Weighted cluster bounds for the attractive Hubbard model on the diamond chain at n = 1/3

Spin-½ electrons move on an infinite one-dimensional lattice with sites A, B and C in each cell. Each cell's bonds, with the far end's cell offset in brackets, are A–B, A–C, B–A(1), C–A(1). Coordination numbers are 4 for A, and 2 for B and C.

  H = −Σ_bonds t T_ij + Σ_sites U d_i,

with T_ij = Σ_σ (c†_iσ c_jσ + h.c.), n_i = n_i↑ + n_i↓ and d_i = n_i↑ n_i↓. Here t = 1 and U = −4. There are n = 1/3 electrons per site, or 1 per cell, and e is the ground-state energy per site. How well do clusters of 2 to 8 sites, and stars, bound e from below?

Bounds are rounded outwards (lower ones down, upper ones up), and levels are rounded down unless marked “about”. Unless stated otherwise, gaps and percentages come from the printed numbers.

Single bonds. Sharing each site's terms equally among its bonds writes H − μ Σ n_i, with μ = −4, as a sum of two-site operators h.
  4 per cell (1 = A, 2 = B): h = −T_12 − d_1 − 2 d_2 + n_1 + 2 n_2. Its covalent and two ionic singlets form [[3, −√2, −√2], [−√2, 1, 0], [−√2, 0, 2]]. With N = 0 to 4 electrons the lowest levels are 0, 1.5 − 0.5√5 ≥ 0.3819, 0, 2 and 3.
A cell has ⟨Σ n_i⟩ = 1, so e ≥ [4 × (0) − 4]/3 ≥ −1.3334.

Stars. Give each site its own terms, with μ = −2.5, and half of each of its bonds. Its neighbours then enter through a single orbital 2, with hopping ½√(Σt²).
  A: Σt² = 4 × 1², so h = −T_12 − 4 d_1 + 2.5 n_1, with lowest levels 0, 1.25 − 0.25√41 ≥ −0.3508, −0.8697, 0.5 and 1 for N = 0 to 4.
  B and C: Σt² = 2 × 1², so h = −√0.5 T_12 − 4 d_1 + 2.5 n_1, with lowest levels 0, 1.25 − 0.25√33 ≥ −0.1862, −0.4442, 1.75 − 0.25√17 ≥ 0.7192 and 1 for N = 0 to 4.
So e ≥ [−0.8697 + 2 × (−0.4442) − 2.5]/3 ≥ −1.4194.

Upper bounds come from trial states. Uncorrelated sites, filled at random so as to minimize just the on-site terms, have energy −2/3. A BCS state (on-site pair amplitudes up to 0.33) gives e ≤ −1.0405. Matrix-product states of bond dimension 16, 40 and 100 give e ≤ −1.0789, −1.0804 and −1.0805. A gap is the distance from a lower bound to −1.0805, relative to the energy −2/3 + 1.0805 ≈ 0.4138 gained over the uncorrelated sites.

Anderson's clusters. Averaging a ground state over the lattice's symmetries keeps its energy and gives equivalent terms equal means. The equivalent sites are B ~ C. So if a cluster operator h has the same total coefficient, for each type of term, as one cell of H − μ Σ n_i, then 3e − μ = ⟨h⟩, which is at least the lowest level λ of h over all sectors of particle number and Sᶻ. Each bound has its own best μ, and a cluster's means refer to a mixture of the lowest states of h with the right density. The table gives the lower bound on e when each total is shared equally, and when the shares are optimized. Sites are named by position, so B1 is site B of cell 1.
row | sites | shape | bonds | largest sector | equal weights | optimized | gap | seconds
(a) | A0 B0 C0 | path | 2 | 9 | −1.2734 | −1.2734 | 47% | <0.1
(b) | A0 B0 A1 | path | 2 | 9 | −1.2320 | −1.2320 | 37% | <0.1
(c) | A0 B0 C0 A1 | 4-ring | 4 | 36 | −1.2013 | −1.2013 | 29% | <0.1
(d) | A0 B0 C0 A1 B1 | 4-ring, one dangling site | 5 | 100 | −1.2350 | −1.1775 | 23% | 0.1
(e) | A0 B0 C0 A1 B1 C1 | 4-ring, two dangling sites | 6 | 400 | −1.2574 | −1.1583 | 19% | 0.4
(f) | A0 B0 C0 A1 B1 C1 A2 | two 4-rings | 8 | 1225 | −1.1697 | −1.1169 | 8.8% | 0.7
(g) | A0 B0 C0 A1 B1 C1 A2 B2 | two 4-rings, one dangling site | 9 | 4900 | −1.1655 | −1.1120 | 7.6% | 4
With equal weights (d) and (e) each lose to some smaller cluster. Optimized, (e) with 6 sites beats every equal-weight row.

Number the sites as listed, from 1. Row (d) has bonds 12 13 24 34 45. Its optimized weights, at μ = −3.53, round to
  h = −0.77(T_12 + T_13)/2 − 2.42(T_24 + T_34)/2 − 0.81 T_45 + 0.28 d_1 − 4.28 d_4 − 6.8(d_2 + d_3)/2 − 1.2 d_5 + 0.16 n_1 + 3.37 n_4 + 5.84(n_2 + n_3)/2 + 1.22 n_5.
With 0, 1, 2, … electrons the lowest levels are about 0.000, 0.003, −0.003, 0.23, 0.59, 1.69, 2.27, 4.08, 4.67, 7.77, 9.18. The proved minimum gives e ≥ [−0.0028 − 3.53]/3 = −1.1776. A separate certificate, not shown, has less rounded coefficients, and its own minimum over all particle numbers gives −1.1775.

Row (e) has bonds 12 13 24 34 45 46. Its optimized weights, at μ = −3.34, round to
  h = −0.52(T_12 + T_13)/2 − 2.03(T_24 + T_34)/2 − 1.45(T_45 + T_46)/2 + 0.36 d_1 − 4.36 d_4 − 5.54(d_2 + d_3)/2 − 2.46(d_5 + d_6)/2 − 0.05 n_1 + 3.39 n_4 + 4.52(n_2 + n_3)/2 + 2.16(n_5 + n_6)/2.
The levels are about 0.00, −0.134, −0.135, −0.132, 0.12, 0.78, 1.02, 1.94, 2.37, 3.54, 3.96, 6.87, 8.04. The proved minimum gives e ≥ [−0.1349 − 3.34]/3 = −1.1583.

Row (g) has bonds 12 13 24 34 45 46 57 67 78. In its certificate, at μ = −3.1, h is the sum over rows of the coefficient times the average of the operators.
operators | equal share | mean at equal shares (uncertified) | optimized coefficient, rounded
T_ij, total −4:
  T_12, T_13 | 2/9 | 0.42 | −0.52
  T_24, T_34 | 2/9 | 0.79 | −1.22
  T_45, T_46 | 2/9 | 0.71 | −1.34
  T_57, T_67 | 2/9 | 0.58 | −0.79
  T_78 | 1/9 | 0.38 | −0.13
d_i on A, total −4:
  d_1 | 1/3 | 0.07 | −0.06
  d_4 | 1/3 | 0.29 | −3.27
  d_7 | 1/3 | 0.20 | −0.67
d_i on B and C, total −8:
  d_2, d_3 | 2/5 | 0.06 | −3.54
  d_5, d_6 | 2/5 | 0.05 | −4.45
  d_8 | 1/5 | 0.02 | −0.01
n_i on A, total 3.1:
  n_1 | 1/3 | 0.24 | 0.16
  n_4 | 1/3 | 0.89 | 2.36
  n_7 | 1/3 | 0.58 | 0.58
n_i on B and C, total 6.2:
  n_2, n_3 | 2/5 | 0.25 | 2.71
  n_5, n_6 | 2/5 | 0.24 | 3.4
  n_8 | 1/5 | 0.08 | 0.09
The levels are about 0.00, −0.004, −0.235, −0.208, −0.238, −0.13, −0.04, 0.32, 0.49, 1.28, 1.47, 2.39, 2.65, 3.53, 3.91, 5.82, 6.60. The proved minimum gives e ≥ [−0.2381 − 3.1]/3 = −1.1127. A separate certificate with less rounded coefficients gives −1.1120. Equal weights let ⟨n_4⟩ exceed ⟨n_1⟩ by 0.65, and the optimum brings both to about 0.57.

Reweighting (g) gains 0.0535, or 63% of its gap at equal weights. By the unrounded bounds of separate runs, reweighting only n_i gives 45% of that gain, only T_ij gives 32% and only d_i gives 26%. Reweighting all but n_i gives 36%, all but T_ij gives 69% and all but d_i gives 46%.

The gap 0.0315 of (g) splits among the terms of H by the difference of their uncertified means:
term | coefficient per site | mean in the bound | in the best trial state | part of the gap
T_ij | −4/3 | 0.56913 | 0.52979 | 0.0525
d_i on A | −4/3 | 0.17481 | 0.18859 | −0.0184
d_i on B and C | −8/3 | 0.04502 | 0.04603 | −0.0027
These approximate parts add up to 0.0314.

Result: −1.1120 ≤ e ≤ −1.0805, a gap of 7.6%. The lower bound comes from the separate certificate for row (g). The best mean-field energy found, −1.0405, is too high by 0.0400 to 0.0715.